# Selected configuration interaction with a rigorous bound on everything left out: one C–H σ bond and one C–N π bond of the molecule C=[Si]1C=NC1

The molecule C₃H₅NSi (SMILES C=[Si]1C=NC1, with its heavy atoms numbered from the left). Bond lengths in Å: C3–N 1.28; C3–H8 1.08. We keep 4 electrons in 4 localized RHF/6-31G orbitals, and freeze the other 40. Filled in the mean field: 1 = σ(C3–H8), 2 = π(C3–N). Empty: 3 = π*(C3–N), 4 = σ*(C3–H8). The exchange integrals (pq|pq) listed below are rounded up, to keep the repulsion positive.

H = Σ h_pq E_pq + ½ Σ (pq|rs) (E_pq E_rs − δ_qr E_ps), where E_pq = a†_p↑ a_q↑ + a†_p↓ a_q↓. It is defined by these rounded integrals, in units of 5 millihartree, with h_pq = h_qp and (pq|rs) = (qp|rs) = (rs|pq). Any others are zero.
h11 = −427, h22 = −332, h33 = −280, h44 = −242, h14 = −30, h23 = −32
(11|11) = 139, (11|22) = 74, (11|33) = 82, (11|44) = 130, (22|22) = 96, (22|33) = 99, (22|44) = 73, (33|33) = 108, (33|44) = 81, (44|44) = 131
(12|12) = 4, (13|13) = 6, (14|14) = 32, (23|23) = 32, (24|24) = 3, (34|34) = 4
(11|14) = 3, (11|23) = 21, (22|14) = 15, (22|23) = −7, (33|14) = 18, (33|23) = −5, (44|14) = −2, (44|23) = 20
(12|13) = 4, (12|24) = 2, (12|34) = 3, (13|24) = 3, (13|34) = 4, (14|23) = 7, (24|34) = 3

Proved bounds are rounded outwards, and the gaps between them come from the printed numbers. Means, estimates and other approximate numbers below are rounded one at a time, so a list of them can miss its exact total in the last digit, and one that shows as zero may just be small.

Let E be the lowest energy of 4 electrons with total spin 0. Diagonalizing H among a few configurations gives an upper bound, and second-order perturbation theory estimates what the others add. The aim is to turn that estimate into a lower bound, without using any matrix element between two of the others. Write n1 = E_11, T12 = E_12 + E_21 and so on.

## A cheap bound that depends only on the occupations

Let δn = n − (2, 2, 0, 0), and let X_pq be δn_p for p = q and T_pq for p < q. Let W = ½ Σ (pq|rs) X_pq X_rs, summed over p ≤ q and r ≤ s. Then H − W is a one-electron operator, which is h plus the mean field's Hartree potential, less its Hartree energy and the self-interaction ½ Σ (pr|rq) E_pq:
H − W = −1068 − 91.5 δn1 − 59.5 δn2 + 7 δn3 + 79 δn4 + 2.5 T14 − 1.5 T23
Completing the square on each T in W leaves a screened repulsion between the δn alone. Rounded, with its diagonal lowered until an exact Cholesky factorization shows that W − W′ is a sum of squares, it is
W′ = 62 δn1² + 42 δn2² + 47 δn3² + 58 δn4² + 79 δn1 δn2 + 86 δn1 δn3 + 117 δn1 δn4 + 88 δn2 δn3 + 81 δn2 δn4 + 88 δn3 δn4
Squaring a_p ± a_q and its adjoint shows that ±T_pq is at most n_p + n_q, at most 4 − n_p − n_q, and so at most 2. Bound each T in H − W by the first of these if the mean field puts fewer than two electrons in p and q, by the second if it puts more, and otherwise by 2. Then H ≥ M, where
M = −1076 − 91.5 δn1 − 59.5 δn2 + 7 δn3 + 79 δn4 + W′

From here on, write the occupations in a row, and measure energies from that of the mean-field determinant 2200, which is −995. M is −81 there, so it is a poor bound by itself. But it is positive for most occupations, and only two of the 19 ways to occupy the orbitals with this spin have M ≤ 0:
2200: −81, 2110: −13.5

## Completing the square on the coupling

Let P project on some chosen occupations, with all their spin couplings, and Q on the rest. Take an energy L below the M of all the rest, and let D = Q (M − L) Q and C = Q H P. Then
H − L = (D + C)† D⁻¹ (D + C) + Q (H − M) Q + [P (H − L) P − C† D⁻¹ C].
The first two terms are nonnegative, so E ≥ L whenever the small matrix in brackets is. That matrix is second-order perturbation theory, with M in its denominators in place of the true energies. In each round below, the matrix in brackets was checked to be positive in exact arithmetic, and the upper bound, which is the lowest eigenvalue of PHP rounded up, was checked too. We stop if the two bounds differ by less than 1 millihartree plus 12% of the upper bound's size. Start with P as the occupations just listed.

## Round 1

P has two states. The upper bound is −0.01, and the highest L that works is −18.39. The lowest eigenvector x of the matrix in brackets has its main weights of about 1.00 on 2200.
For the main occupations outside P, the table shows the length v of the part of Hx that has them, the mean energy H̄ of that part, and how much it lowers the energy of x in perturbation theory and in the bound. The table has up to ten of them, those for which its last column is largest.

| occupations | v | H̄ | M | v²/(H̄ − L) | v²/(M − L) |
| --- | --- | --- | --- | --- | --- |
| 2020 | 32.02 | 144.0 | 56 | 6.31 | 13.78 |
| 2002 | 3.09 | 383.0 | 272 | 0.02 | 0.03 |
| 1201 | 1.64 | 207.0 | 92.5 | 0.01 | 0.02 |
| 1111 | 12.26 | 287.5 | 160 | 0.49 | 0.84 |
| 1021 | 0.23 | 352.0 | 229.5 | 0.00 | 0.00 |
| 0220 | 5.88 | 307.0 | 208 | 0.11 | 0.15 |
| 0202 | 31.99 | 360.0 | 272 | 2.70 | 3.52 |
| 0112 | 0.67 | 462.0 | 339.5 | 0.00 | 0.00 |

Summed over everything outside P, with unrounded values, the energy of x is lowered by about 9.65 in perturbation theory and by 18.36 in the bound.
In the table, the difference is largest for 2020, so move that into P.

## Round 2

P has three states. The upper bound is −6.81, and the highest L that works is −11.20. The lowest eigenvector x of the matrix in brackets has its main weights of about 0.96 on 2200 and 0.04 on 2020.

| occupations | v | H̄ | M | v²/(H̄ − L) | v²/(M − L) |
| --- | --- | --- | --- | --- | --- |
| 2002 | 2.21 | 383.0 | 272 | 0.01 | 0.02 |
| 1201 | 1.59 | 207.0 | 92.5 | 0.01 | 0.02 |
| 1111 | 10.61 | 270.0 | 160 | 0.40 | 0.66 |
| 1021 | 1.23 | 352.0 | 229.5 | 0.00 | 0.01 |
| 0220 | 4.96 | 307.0 | 208 | 0.08 | 0.11 |
| 0202 | 31.33 | 360.0 | 272 | 2.64 | 3.47 |
| 0112 | 0.58 | 462.0 | 339.5 | 0.00 | 0.00 |
| 0022 | 6.47 | 506.0 | 409 | 0.08 | 0.10 |

Summed over everything outside P, with unrounded values, the energy of x is lowered by about 3.23 in perturbation theory and by 4.38 in the bound.
In the table, the difference is largest for 1111 and 0202, so move those into P.

## Round 3

P has six states. The upper bound is −9.86, and the highest L that works is −10.27. The lowest eigenvector x of the matrix in brackets has its main weights of about 0.95 on 2200 and 0.04 on 2020.

Summed over everything outside P, with unrounded values, the energy of x is lowered by about 0.29 in perturbation theory and by 0.40 in the bound.
The two bounds are now close, so stop here.

## Result

So −1005.27 ≤ E ≤ −1004.86 is proved for this Hamiltonian. The window is 0.41 wide (about 2.0 millihartree), against the 9.86 by which the upper bound lies below the mean-field determinant. Diagonalizing in floating point gives E ≈ −1005.16, which isn't part of the proof.

# The same method for one C–H σ bond and one C–N π bond of the molecule C=[Si]1C=NC1 with its C3–H8 bond stretched to 1.45 Å

The molecule C₃H₅NSi (SMILES C=[Si]1C=NC1, with its heavy atoms numbered from the left), with its C3–H8 bond stretched from 1.08 to 1.45 Å. Bond lengths in Å: C3–N 1.28. We keep 4 electrons in 4 localized RHF/6-31G orbitals, and freeze the other 40. Filled in the mean field: 1 = σ(C3–H8), 2 = π(C3–N). Empty: 3 = π*(C3–N), 4 = σ*(C3–H8). The exchange integrals (pq|pq) listed below are rounded up, to keep the repulsion positive.

H = Σ h_pq E_pq + ½ Σ (pq|rs) (E_pq E_rs − δ_qr E_ps), where E_pq = a†_p↑ a_q↑ + a†_p↓ a_q↓. It is defined by these rounded integrals, in units of 10 millihartree, with h_pq = h_qp and (pq|rs) = (qp|rs) = (rs|pq). Any others are zero.
h11 = −179, h22 = −161, h33 = −133, h44 = −130, h14 = −17, h23 = −12
(11|11) = 57, (11|22) = 34, (11|33) = 37, (11|44) = 56, (22|22) = 48, (22|33) = 50, (22|44) = 35, (33|33) = 54, (33|44) = 38, (44|44) = 59
(12|12) = 2, (13|13) = 3, (14|14) = 17, (23|23) = 16, (24|24) = 2, (34|34) = 2
(11|14) = 1, (11|23) = 9, (22|14) = 9, (22|23) = −4, (33|14) = 10, (33|23) = −2, (44|23) = 9
(12|13) = 2, (12|24) = 1, (12|34) = 1, (13|24) = 1, (13|34) = 2, (14|23) = 4, (24|34) = 1

Let E be the lowest energy of 4 electrons with total spin 0.

## A cheap bound that depends only on the occupations

Let δn = n − (2, 2, 0, 0), and let X_pq be δn_p for p = q and T_pq for p < q. Let W = ½ Σ (pq|rs) X_pq X_rs, summed over p ≤ q and r ≤ s. Then H − W is a one-electron operator, which is h plus the mean field's Hartree potential, less its Hartree energy and the self-interaction ½ Σ (pr|rq) E_pq:
H − W = −481 − 36.5 δn1 − 31 δn2 + 3.5 δn3 + 12 δn4 + T14 − 0.5 T23
Completing the square on each T in W leaves a screened repulsion between the δn alone. Rounded, with its diagonal lowered until an exact Cholesky factorization shows that W − W′ is a sum of squares, it is
W′ = 25.5 δn1² + 20 δn2² + 23 δn3² + 26.5 δn4² + 37 δn1 δn2 + 39 δn1 δn3 + 51 δn1 δn4 + 43 δn2 δn3 + 39 δn2 δn4 + 41 δn3 δn4
Squaring a_p ± a_q and its adjoint shows that ±T_pq is at most n_p + n_q, at most 4 − n_p − n_q, and so at most 2. Bound each T in H − W by the first of these if the mean field puts fewer than two electrons in p and q, by the second if it puts more, and otherwise by 2. Then H ≥ M, where
M = −484 − 36.5 δn1 − 31 δn2 + 3.5 δn3 + 12 δn4 + W′

From here on, write the occupations in a row, and measure energies from that of the mean-field determinant 2200, which is −443. M is −41 there, so it is a poor bound by itself. But it is positive for most occupations, and only two of the 19 ways to occupy the orbitals with this spin have M ≤ 0:
2200: −41, 2110: −6.5

## Completing the square on the coupling

In each round below, the matrix in brackets was checked to be positive in exact arithmetic, and the upper bound, which is the lowest eigenvalue of PHP rounded up, was checked too. Start with P as the occupations just listed.

## Round 1

P has two states. The upper bound is 0.00, and the highest L that works is −11.74. The lowest eigenvector x of the matrix in brackets has its main weights of about 1.00 on 2200.

| occupations | v | H̄ | M | v²/(H̄ − L) | v²/(M − L) |
| --- | --- | --- | --- | --- | --- |
| 2020 | 16.08 | 72.0 | 28 | 3.09 | 6.51 |
| 2002 | 2.05 | 131.0 | 75 | 0.03 | 0.05 |
| 1201 | 1.65 | 67.0 | 8.5 | 0.03 | 0.13 |
| 1111 | 7.29 | 114.7 | 43 | 0.42 | 0.97 |
| 1021 | 0.23 | 140.0 | 77.5 | 0.00 | 0.00 |
| 0220 | 2.90 | 125.0 | 77 | 0.06 | 0.09 |
| 0202 | 16.99 | 104.0 | 60 | 2.49 | 4.02 |
| 0112 | 0.56 | 156.0 | 94.5 | 0.00 | 0.00 |

Summed over everything outside P, with unrounded values, the energy of x is lowered by about 6.13 in perturbation theory and by 11.78 in the bound.
In the table, the difference is largest for 2020 and 0202, so move those into P.

## Round 2

P has four states. The upper bound is −5.92, and the highest L that works is −6.88. The lowest eigenvector x of the matrix in brackets has its main weights of about 0.94 on 2200, 0.04 on 2020 and 0.02 on 0202.

| occupations | v | H̄ | M | v²/(H̄ − L) | v²/(M − L) |
| --- | --- | --- | --- | --- | --- |
| 2002 | 1.28 | 131.0 | 75 | 0.01 | 0.02 |
| 1201 | 1.55 | 67.0 | 8.5 | 0.03 | 0.16 |
| 1111 | 4.97 | 105.5 | 43 | 0.22 | 0.50 |
| 1021 | 0.39 | 140.0 | 77.5 | 0.00 | 0.00 |
| 0220 | 2.14 | 125.0 | 77 | 0.03 | 0.05 |
| 0112 | 0.22 | 156.0 | 94.5 | 0.00 | 0.00 |
| 0022 | 5.76 | 178.0 | 129 | 0.18 | 0.24 |

Summed over everything outside P, with unrounded values, the energy of x is lowered by about 0.48 in perturbation theory and by 0.97 in the bound.
In the table, the difference is largest for 1201, 1111 and 0022, so move those into P.

## Round 3

P has eight states. The upper bound is −6.38, and the highest L that works is −6.49. The lowest eigenvector x of the matrix in brackets has its main weights of about 0.93 on 2200, 0.04 on 2020 and 0.02 on 0202.

Summed over everything outside P, with unrounded values, the energy of x is lowered by about 0.06 in perturbation theory and by 0.10 in the bound.
The two bounds are now close, so stop here.

## Result

So −449.49 ≤ E ≤ −449.38 is proved for this Hamiltonian. The window is 0.11 wide (about 1.1 millihartree), against the 6.38 by which the upper bound lies below the mean-field determinant. Diagonalizing in floating point gives E ≈ −449.44, which isn't part of the proof.

# The same method for one C–H σ bond and one C–N π bond of the molecule C=[Si]1C=NC1 with its C3–H8 bond stretched to 2.50 Å

The molecule C₃H₅NSi (SMILES C=[Si]1C=NC1, with its heavy atoms numbered from the left), with its C3–H8 bond stretched from 1.08 to 2.50 Å. Bond lengths in Å: C3–N 1.27. We keep 4 electrons in 4 localized RHF/6-31G orbitals, and freeze the other 40. Filled in the mean field: 1 = σ(C3–H8), 2 = π(C3–N). Empty: 3 = π*(C3–N), 4 = σ*(C3–H8). The exchange integrals (pq|pq) listed below are rounded up, to keep the repulsion positive.

H = Σ h_pq E_pq + ½ Σ (pq|rs) (E_pq E_rs − δ_qr E_ps), where E_pq = a†_p↑ a_q↑ + a†_p↓ a_q↓. It is defined by these rounded integrals, in millihartree, with h_pq = h_qp and (pq|rs) = (qp|rs) = (rs|pq). Any others are zero.
h11 = −1268, h22 = −1508, h33 = −1212, h44 = −1205, h14 = −192, h23 = −64
(11|11) = 384, (11|22) = 271, (11|33) = 291, (11|44) = 404, (22|22) = 487, (22|33) = 499, (22|44) = 330, (33|33) = 537, (33|44) = 363, (44|44) = 463
(12|12) = 6, (13|13) = 8, (14|14) = 158, (23|23) = 159, (24|24) = 10, (34|34) = 15
(11|14) = −13, (11|23) = 55, (22|14) = 106, (22|23) = −40, (33|14) = 123, (33|23) = −17, (44|14) = 25, (44|23) = 64
(12|13) = 6, (12|24) = 7, (12|34) = 8, (13|24) = 8, (13|34) = 10, (14|23) = 38, (24|34) = 9

Let E be the lowest energy of 4 electrons with total spin 0.

## A cheap bound that depends only on the occupations

Let δn = n − (2, 2, 0, 0), and let X_pq be δn_p for p = q and T_pq for p < q. Let W = ½ Σ (pq|rs) X_pq X_rs, summed over p ≤ q and r ≤ s. Then H − W is a one-electron operator, which is h plus the mean field's Hartree potential, less its Hartree energy and the self-interaction ½ Σ (pr|rq) E_pq:
H − W = −3944 − 236 δn1 − 323 δn2 + 8.5 δn3 − 60 δn4 − 20.5 T14 − 13 T23
Completing the square on each T in W leaves a screened repulsion between the δn alone. Rounded, with its diagonal lowered until an exact Cholesky factorization shows that W − W′ is a sum of squares, it is
W′ = 179.5 δn1² + 193 δn2² + 213 δn3² + 218 δn4² + 305 δn1 δn2 + 319 δn1 δn3 + 384 δn1 δn4 + 396 δn2 δn3 + 339 δn2 δn4 + 362 δn3 δn4
Squaring a_p ± a_q and its adjoint shows that ±T_pq is at most n_p + n_q, at most 4 − n_p − n_q, and so at most 2. Bound each T in H − W by the first of these if the mean field puts fewer than two electrons in p and q, by the second if it puts more, and otherwise by 2. Then H ≥ M, where
M = −4011 − 236 δn1 − 323 δn2 + 8.5 δn3 − 60 δn4 + W′

From here on, write the occupations in a row, and measure energies from that of the mean-field determinant 2200, which is −3609. M is −402 there, so it is a poor bound by itself. But it is positive for most occupations, and only five of the 19 ways to occupy the orbitals with this spin have M ≤ 0:
2200: −402, 2110: −60.5, 2101: −67, 1210: −84, 1201: −212.5

## Completing the square on the coupling

In each round below, the matrix in brackets was checked to be positive in exact arithmetic, and the upper bound, which is the lowest eigenvalue of PHP rounded up, was checked too. Start with P as the occupations just listed.

## Round 1

P has five states. The upper bound is 0.0, and the highest L that works is −195.3. The lowest eigenvector x of the matrix in brackets has its main weights of about 0.99 on 2200.

| occupations | v | H̄ | M | v²/(H̄ − L) | v²/(M − L) |
| --- | --- | --- | --- | --- | --- |
| 2020 | 158.9 | 718 | 301 | 27.6 | 50.9 |
| 2002 | 9.3 | 810 | 412 | 0.1 | 0.1 |
| 1111 | 70.5 | 848 | 138 | 4.8 | 14.9 |
| 1021 | 15.6 | 1096 | 508.5 | 0.2 | 0.3 |
| 0220 | 9.1 | 871 | 381 | 0.1 | 0.1 |
| 0202 | 162.2 | 433 | 4 | 41.9 | 132.0 |
| 0112 | 9.1 | 961 | 363.5 | 0.1 | 0.1 |

Summed over everything outside P, with unrounded values, the energy of x is lowered by about 74.7 in perturbation theory and by 198.5 in the bound.
In the table, the difference is largest for 2020 and 0202, so move those into P.

## Round 2

P has seven states. The upper bound is −80.8, and the highest L that works is −94.0. The lowest eigenvector x of the matrix in brackets has its main weights of about 0.87 on 2200, 0.04 on 2020 and 0.09 on 0202.

| occupations | v | H̄ | M | v²/(H̄ − L) | v²/(M − L) |
| --- | --- | --- | --- | --- | --- |
| 2002 | 4.5 | 810 | 412 | 0.0 | 0.0 |
| 1111 | 36.8 | 700 | 138 | 1.7 | 5.8 |
| 1021 | 2.0 | 1096 | 508.5 | 0.0 | 0.0 |
| 0220 | 2.3 | 871 | 381 | 0.0 | 0.0 |
| 0112 | 2.2 | 961 | 363.5 | 0.0 | 0.0 |
| 0022 | 77.5 | 1197 | 743 | 4.7 | 7.2 |

Summed over everything outside P, with unrounded values, the energy of x is lowered by about 6.4 in perturbation theory and by 13.1 in the bound.
In the table, the difference is largest for 1111 and 0022, so move those into P.

## Round 3

P has ten states. The upper bound is −87.9, and the highest L that works is −88.2. The lowest eigenvector x of the matrix in brackets has its main weights of about 0.86 on 2200, 0.04 on 2020 and 0.09 on 0202.

Summed over everything outside P, with unrounded values, the energy of x is lowered by about 0.1 in perturbation theory and by 0.1 in the bound.
The two bounds are now close, so stop here.

## Result

So −3697.2 ≤ E ≤ −3696.9 is proved for this Hamiltonian. The window is 0.3 millihartree wide, against the 87.9 by which the upper bound lies below the mean-field determinant. Diagonalizing in floating point gives E ≈ −3697.1, which isn't part of the proof.

# The same method for one C–C σ bond and one C–N π bond of the anion [N-]=C=C=N

The anion C₂HN₂⁻ (SMILES [N-]=C=C=N, with its heavy atoms numbered from the left). Bond lengths in Å: N1–C2 1.18; C2–C3 1.37. We keep 4 electrons in 5 localized RHF/6-31G orbitals, and freeze the other 24. Filled in the mean field: 1 = σ(C2–C3), 2 = π(N1–C2). Empty: 3 = π*(N1–C2), 4 = σ*(C2–C3), 5 = outer π(N1–C2). Outer orbitals lie beyond the valence shells. The exchange integrals (pq|pq) listed below are rounded up, to keep the repulsion positive.

H = Σ h_pq E_pq + ½ Σ (pq|rs) (E_pq E_rs − δ_qr E_ps), where E_pq = a†_p↑ a_q↑ + a†_p↓ a_q↓. It is defined by these rounded integrals, in units of 5 millihartree, with h_pq = h_qp and (pq|rs) = (qp|rs) = (rs|pq). Any others are zero.
h11 = −433, h22 = −307, h33 = −235, h44 = −174, h55 = −113, h14 = −30, h23 = 41, h25 = 45, h35 = −32
(11|11) = 145, (11|22) = 80, (11|33) = 84, (11|44) = 133, (11|55) = 80, (22|22) = 98, (22|33) = 102, (22|44) = 75, (22|55) = 84, (33|33) = 111, (33|44) = 79, (33|55) = 86, (44|44) = 135, (44|55) = 75, (55|55) = 81
(12|12) = 6, (13|13) = 7, (14|14) = 30, (15|15) = 3, (23|23) = 31, (24|24) = 3, (25|25) = 13, (34|34) = 5, (35|35) = 14, (45|45) = 3
(11|14) = 5, (11|23) = −25, (11|25) = −16, (11|35) = 17, (22|14) = 14, (22|23) = 3, (22|25) = −16, (22|35) = 4, (33|14) = 16, (33|23) = 6, (33|25) = −21, (33|35) = 3, (44|14) = −5, (44|23) = −22, (44|25) = −15, (44|35) = 16, (55|14) = 14, (55|23) = −9, (55|25) = −12, (55|35) = 9
(12|13) = −6, (12|15) = −2, (12|24) = 3, (12|34) = −4, (12|45) = −2, (13|15) = 3, (13|24) = −4, (13|34) = 5, (13|45) = 3, (14|23) = −7, (14|25) = −7, (14|35) = 8, (15|24) = −2, (15|34) = 2, (15|45) = 2, (23|25) = 1, (23|35) = −16, (24|34) = −3, (24|45) = −2, (25|35) = −5, (34|45) = 3

Let E be the lowest energy of 4 electrons with total spin 0.

## A cheap bound that depends only on the occupations

Let δn = n − (2, 2, 0, 0, 0), and let X_pq be δn_p for p = q and T_pq for p < q. Let W = ½ Σ (pq|rs) X_pq X_rs, summed over p ≤ q and r ≤ s. Then H − W is a one-electron operator, which is h plus the mean field's Hartree potential, less its Hartree energy and the self-interaction ½ Σ (pr|rq) E_pq:
H − W = −1016 − 78.5 δn1 − 26.5 δn2 + 53 δn3 + 154 δn4 + 158 δn5 + 3 T14 − 0.5 T23 + 5 T25 + 0.5 T35
Completing the square on each T in W leaves a screened repulsion between the δn alone. Rounded, with its diagonal lowered until an exact Cholesky factorization shows that W − W′ is a sum of squares, it is
W′ = 51.5 δn1² + 37.5 δn2² + 36 δn3² + 45 δn4² + 32.5 δn5² + 66 δn1 δn2 + 66 δn1 δn3 + 93 δn1 δn4 + 61 δn1 δn5 + 73 δn2 δn3 + 64 δn2 δn4 + 69 δn2 δn5 + 65 δn3 δn4 + 67 δn3 δn5 + 60 δn4 δn5
Squaring a_p ± a_q and its adjoint shows that ±T_pq is at most n_p + n_q, at most 4 − n_p − n_q, and so at most 2. Bound each T in H − W by the first of these if the mean field puts fewer than two electrons in p and q, by the second if it puts more, and otherwise by 2. Then H ≥ M, where
M = −1033 − 78.5 δn1 − 26.5 δn2 + 52.5 δn3 + 154 δn4 + 157.5 δn5 + W′

From here on, write the occupations in a row, and measure energies from that of the mean-field determinant 22000, which is −929. M is −104 there, so it is a poor bound by itself. But it is positive for most occupations, and only two of the 45 ways to occupy the orbitals with this spin have M ≤ 0:
22000: −104, 21100: −24.5

## Completing the square on the coupling

In each round below, the matrix in brackets was checked to be positive in exact arithmetic, and the upper bound, which is the lowest eigenvalue of PHP rounded up, was checked too. Start with P as the occupations just listed.

## Round 1

P has two states. The upper bound is 0.00, and the highest L that works is −17.41. The lowest eigenvector x of the matrix in brackets has its main weights of about 1.00 on 22000.

| occupations | v | H̄ | M | v²/(H̄ − L) | v²/(M − L) |
| --- | --- | --- | --- | --- | --- |
| 21001 | 1.38 | 196.0 | 81 | 0.01 | 0.02 |
| 20200 | 31.03 | 171.0 | 56 | 5.11 | 13.12 |
| 20020 | 2.97 | 467.0 | 331 | 0.02 | 0.03 |
| 20002 | 12.95 | 377.0 | 268 | 0.43 | 0.59 |
| 11110 | 12.15 | 351.6 | 212.5 | 0.40 | 0.64 |
| 11011 | 12.41 | 460.4 | 318 | 0.32 | 0.46 |
| 02200 | 7.06 | 400.0 | 244 | 0.12 | 0.19 |
| 02101 | 4.26 | 493.0 | 350.5 | 0.04 | 0.05 |
| 02020 | 30.00 | 494.0 | 375 | 1.76 | 2.29 |
| 02002 | 3.00 | 578.0 | 460 | 0.02 | 0.02 |

Summed over everything outside P, with unrounded values, the energy of x is lowered by about 8.22 in perturbation theory and by 17.41 in the bound.
In the table, the difference is largest for 20200, so move that into P.

## Round 2

P has three states. The upper bound is −5.45, and the highest L that works is −9.52. The lowest eigenvector x of the matrix in brackets has its main weights of about 0.97 on 22000 and 0.03 on 20200.

| occupations | v | H̄ | M | v²/(H̄ − L) | v²/(M − L) |
| --- | --- | --- | --- | --- | --- |
| 21001 | 2.46 | 196.0 | 81 | 0.03 | 0.07 |
| 20002 | 10.42 | 377.0 | 268 | 0.28 | 0.39 |
| 11110 | 11.42 | 334.8 | 212.5 | 0.38 | 0.59 |
| 11011 | 12.29 | 460.4 | 318 | 0.32 | 0.46 |
| 10111 | 2.47 | 542.8 | 398.5 | 0.01 | 0.01 |
| 02200 | 5.89 | 400.0 | 244 | 0.08 | 0.14 |
| 02101 | 4.18 | 493.0 | 350.5 | 0.03 | 0.05 |
| 02020 | 29.56 | 494.0 | 375 | 1.74 | 2.27 |
| 02002 | 2.96 | 578.0 | 460 | 0.01 | 0.02 |
| 00220 | 5.11 | 663.0 | 539 | 0.04 | 0.05 |

Summed over everything outside P, with unrounded values, the energy of x is lowered by about 2.94 in perturbation theory and by 4.07 in the bound.
In the table, the difference is largest for 20002, 11110, 11011 and 02020, so move those into P.

## Round 3

P has nine states. The upper bound is −8.13, and the highest L that works is −8.57. The lowest eigenvector x of the matrix in brackets has its main weights of about 0.96 on 22000 and 0.03 on 20200.

Summed over everything outside P, with unrounded values, the energy of x is lowered by about 0.29 in perturbation theory and by 0.44 in the bound.
The two bounds are now close, so stop here.

## Result

So −937.57 ≤ E ≤ −937.13 is proved for this Hamiltonian. The window is 0.44 wide (about 2.2 millihartree), against the 8.13 by which the upper bound lies below the mean-field determinant. Diagonalizing in floating point gives E ≈ −937.42, which isn't part of the proof.